Which importance score picks the best cubic operators: BCl at 1.58 Å (triplet), in 6-31G*

BCl, with its nuclei 1.58 Å apart along z. We keep 10 electrons in 26 localized ROHF/6-31G* orbitals of the triplet, and freeze 12 core electrons. Filled in Hartree–Fock: 1 = σ(B–Cl), 2 = sp(Cl), 3 = px(Cl), 4 = py(Cl). Half filled: 5 = sp(B), 6 = px(B). Empty: 7 = py(B), 8 = σ*(B–Cl). Outer (empty, and beyond the valence shells): 9–17 = s, px, py, pz, dxy, dyz, dz², dxz, dx²−y² on B; 18–26 = s, px, py, pz, dxy, dyz, dz², dxz, dx²−y² on Cl.

H is the Hamiltonian in these orbitals, defined by its integrals rounded to doubles, and E₀ is its lowest triplet energy, in this finite basis and not the continuum. Energies are in millihartree, measured from the Hartree–Fock energy, rounded to −484.04026 hartree. Hartree–Fock means the solution that our iterations reach, which need not be the lowest. Bounds are proved, rounding errors included, and other numbers are only computed. The bounds are rounded outwards, and the windows between them come from the printed numbers. A solve can stop short of its optimum, usually by under 0.1 millihartree, so two solves of the same program can differ slightly.

A lower bound L comes from a semidefinite program that writes H − L as a sum of squares, plus terms that vanish at this electron number and spin. The P, Q and G conditions supply the squares O†O in which O is a sum of terms a_p a_q (P), of terms a†_p a†_q (Q), or of terms a†_p a_q and a constant (G). The T2′ condition supplies (C + u)†(C + u) + (C + v)(C + v)†, whose three-body parts cancel. Here C is a sum of cubic terms a†_p a_q a_r, and u and v are sums of single annihilators. We take the state with S_z = S, and use the terms of T2′ that change S_z by ½. The dual program minimizes the energy over one- and two-electron density matrices that give the vanishing terms a zero mean and no allowed square a negative one. No real state need have these relaxed density matrices. A square's mean is a quadratic form in its coefficients, so each condition says that this form's matrix has no negative eigenvalue. To write it, we normal-order the terms with respect to Hartree–Fock, and count distinct products of spin-orbital operators as orthonormal.

An upper bound comes from a trial state, for which we try two or more choices of orbitals and starting point, suggested by a rough solve with T2′, and keep the most promising. Apart from the bound, we compute the state's second-order perturbation correction, from a random sample of its terms if there are too many to sum.

A selected-CI trial state of about 2 million determinants in natural orbitals gives E₀ ≤ −189.2, and second-order perturbation theory would lower its energy by 0.25. P, Q and G give E₀ ≥ −254.4, so the window between the bounds is 65.2 wide.

The whole T2′ matrix has rows for 26³ = 17576 index triples pqr. It gives E₀ ≥ −191.8, a window of 2.6. We now start from no triples, and add them in batches. In each round every score below proposes the remaining triples that it ranks highest, we solve with each proposal, and we keep the one that gains most. The batches' sizes are drawn at random, first as 2% to 4% of all triples and then as 45% to 90% of those that we have, and rounded to one figure. We stop once we have 97% of the whole matrix's gain, or when the next batch, before rounding, would take us past 70% of its triples. The triples pqr and prq go together, with the larger of their scores. We work out the scores with energies in hartree, and add 10⁻⁷ d_p d_q d_r to break ties. Here d_p is how far the trial state's occupation of p lies from Hartree–Fock's, plus 1 if p is half filled, and Γ_ps,qr = Σ_στ ⟨a†_pσ a†_sτ a_rτ a_qσ⟩ is the two-electron density matrix.
- occupied annihilators: how many of q and r are occupied in Hartree–Fock.
- integrals: the sum of (pq|sr)² over s ≠ r.
- amplitudes: the sum over s of the squared first-order amplitude (pq|sr)/(|f_p − f_q| + |f_s − f_r|), with f the diagonal of the spin-averaged Fock matrix, when q and r are occupied and p and s empty or the reverse.
- discrepancy: the sum over s of the squared difference between the present relaxed Γ_ps,qr and the trial state's.
- weighted eigenvectors: the triple's diagonal element in the whole T2′ matrix at the present relaxed density matrices, times its squared coefficient in the ten lowest eigenvectors, each weighted by the size of its eigenvalue, and averaged over pqr and prq.
- random: a random number.

In order of the orbitals, d = 0.033, 0.031, 0.039, 0.054, 1.005, 1.004, 0.032, 0.021, 0.003, 0.005, 0.001, 0.003, 0.002, 0.003, 0.002, 0.004, 0.002, 0.006, 0.010, 0.008, 0.005, 0.012, 0.011, 0.010, 0.012, 0.012.

Before trying a change, we find the lowest and the fifth-lowest eigenvalue of the enlarged T2′ matrix at the present relaxed density matrices, in thousandths. A negative eigenvalue is a violation, and any above −0.05 is shown as 0. For each proposal we also give its two highest triples, and its commonest patterns. A pattern such as e†ff says that p is an empty valence orbital and q and r are filled, and h is half filled, and o is outer.

Round 1, with a batch of at most 700 triples.
score | highest triples | patterns | lowest eigenvalue | fifth
occupied annihilators | (5,5,5) (5,6,5) | o†fh 41%, o†hh 10% | −6.9 | −4.0
integrals | (1,8,1) (24,24,8) | o†oo 18%, f†fo 17%, o†fo 12% | −8.5 | −3.7
amplitudes | (7,5,5) (5,7,7) | f†oo 23%, o†ff 17%, f†eo 14% | −9.9 | −3.4
discrepancy | (3,6,3) (6,6,3) | o†ff 16% | −16.7 | −10.1
weighted eigenvectors | (7,7,3) (7,7,4) | f†oo 31%, f†eo 15%, f†ho 11% | −24.5 | −22.0
random | (16,24,1) (14,3,2) | o†oo 33%, o†fo 14% | 0 | 0
Gains (here and below, from the unrounded bounds), largest first: weighted eigenvectors 16.9, discrepancy 9.3, amplitudes 4.2, integrals 2.7, occupied annihilators 1.6, random 0.00.
The best proposal makes 700 triples and gives E₀ ≥ −237.5, a window of 48.3.

Round 2, with a batch of at most 400 triples.
score | highest triples | patterns | lowest eigenvalue | fifth
occupied annihilators | (5,5,5) (6,5,5) | o†fh 50%, o†hh 17%, f†fh 12% | −3.5 | −2.8
integrals | (1,8,1) (24,24,8) | o†oo 24%, o†fo 17%, o†eo 16% | −4.0 | −2.7
amplitudes | (7,5,5) (6,10,10) | o†ff 26%, o†fh 20%, h†oo 14% | −4.1 | −2.3
discrepancy | (1,7,1) (3,6,3) | o†ff 19%, f†fo 14%, o†fe 12% | −4.5 | −3.4
weighted eigenvectors | (3,6,4) (6,23,6) | f†oo 25%, f†fo 10% | −6.7 | −6.2
random | (11,17,16) (8,24,8) | o†oo 36%, o†fo 16% | −1.0 | −0.7
Gains, largest first: weighted eigenvectors 6.6, amplitudes 4.4, discrepancy 4.4, integrals 3.5, occupied annihilators 1.4, random 0.86.
The best proposal makes 1099 triples and gives E₀ ≥ −230.9, a window of 41.7.

Round 3, with a batch of at most 500 triples.
score | highest triples | patterns | lowest eigenvalue | fifth
occupied annihilators | (5,5,5) (4,5,5) | o†fh 56%, o†hh 14% | −3.4 | −1.5
integrals | (24,24,8) (22,22,8) | o†oo 25%, f†fo 17%, o†fo 17% | −3.1 | −1.9
amplitudes | (7,5,5) (10,6,6) | o†fh 29%, o†ff 20%, h†oo 19% | −5.0 | −2.1
discrepancy | (1,7,1) (20,7,4) | f†fo 17%, o†ff 16%, o†fe 12% | −5.1 | −2.7
weighted eigenvectors | (6,16,6) (6,22,6) | f†oo 26%, o†ff 11% | −6.4 | −3.6
random | (12,21,8) (5,26,17) | o†oo 35%, o†fo 17% | −1.0 | −0.6
Gains, largest first: amplitudes 6.4, discrepancy 6.4, weighted eigenvectors 6.2, integrals 4.0, occupied annihilators 2.7, random 1.0.
The best proposal makes 1598 triples and gives E₀ ≥ −224.5, a window of 35.3.

Round 4, with a batch of at most 900 triples.
score | highest triples | patterns | lowest eigenvalue | fifth
occupied annihilators | (5,5,5) (4,5,5) | h†fo 17%, o†fh 15%, o†ff 15% | −3.8 | −2.2
integrals | (24,24,8) (22,22,8) | o†oo 28%, o†fo 18%, f†fo 13% | −3.4 | −2.0
amplitudes | (5,15,9) (5,25,8) | f†oo 38%, h†oo 23%, o†fh 14% | −2.8 | −2.2
discrepancy | (1,7,1) (20,7,2) | f†oo 16%, f†fo 12%, o†fe 12% | −3.8 | −3.2
weighted eigenvectors | (6,16,6) (6,22,6) | f†oo 25% | −5.9 | −4.3
random | (25,24,13) (11,17,9) | o†oo 35%, o†fo 15% | −1.2 | −1.0
Gains, largest first: discrepancy 12.4, weighted eigenvectors 11.9, integrals 8.1, occupied annihilators 7.3, amplitudes 5.1, random 2.7.
The best proposal makes 2497 triples and gives E₀ ≥ −212.1, a window of 22.9.

Round 5, with a batch of at most 2000 triples.
score | highest triples | patterns | lowest eigenvalue | fifth
occupied annihilators | (4,5,5) (4,6,5) | o†ho 44%, h†fo 13% | −5.0 | −2.4
integrals | (24,24,8) (22,22,8) | o†oo 30%, o†fo 18%, o†eo 10% | −4.7 | −2.9
amplitudes | (5,15,9) (5,25,8) | f†oo 26%, h†oo 19%, h†fo 11% | −3.4 | −2.4
discrepancy | (23,6,3) (13,4,4) | o†fo 16%, f†oo 16% | −5.4 | −3.6
weighted eigenvectors | (6,22,6) (2,4,3) | o†fo 14%, f†oo 12% | −6.4 | −4.5
random | (22,23,12) (12,13,5) | o†oo 36%, o†fo 17% | −1.6 | −1.3
Gains, largest first: discrepancy 13.1, weighted eigenvectors 12.8, integrals 11.8, occupied annihilators 7.1, amplitudes 5.4, random 4.3.
The best proposal makes 4496 triples and gives E₀ ≥ −199.0, a window of 9.8.

Round 6, with a batch of at most 3000 triples.
score | highest triples | patterns | lowest eigenvalue | fifth
occupied annihilators | (4,5,5) (4,6,5) | o†ho 40%, o†fo 24% | −3.0 | −1.2
integrals | (24,24,8) (25,25,8) | o†oo 36%, o†fo 16%, o†eo 14% | −1.5 | −1.3
amplitudes | (5,15,9) (2,24,19) | o†ho 39%, h†oo 12% | −2.9 | −1.1
discrepancy | (12,6,4) (4,13,12) | o†fo 24%, o†oo 12%, o†ho 12% | −3.0 | −1.6
weighted eigenvectors | (26,22,7) (19,20,7) | o†fo 22%, o†oo 20%, o†eo 11% | −3.3 | −1.8
random | (21,26,11) (22,18,2) | o†oo 43%, o†fo 18% | −1.2 | −0.7
Gains, largest first: weighted eigenvectors 5.5, integrals 5.3, discrepancy 5.3, occupied annihilators 4.5, amplitudes 3.6, random 2.4.
The best proposal makes 7496 triples and gives E₀ ≥ −193.5, a window of 4.3.

So 43% of the triples gain 60.9 of the possible 62.6, or 97%.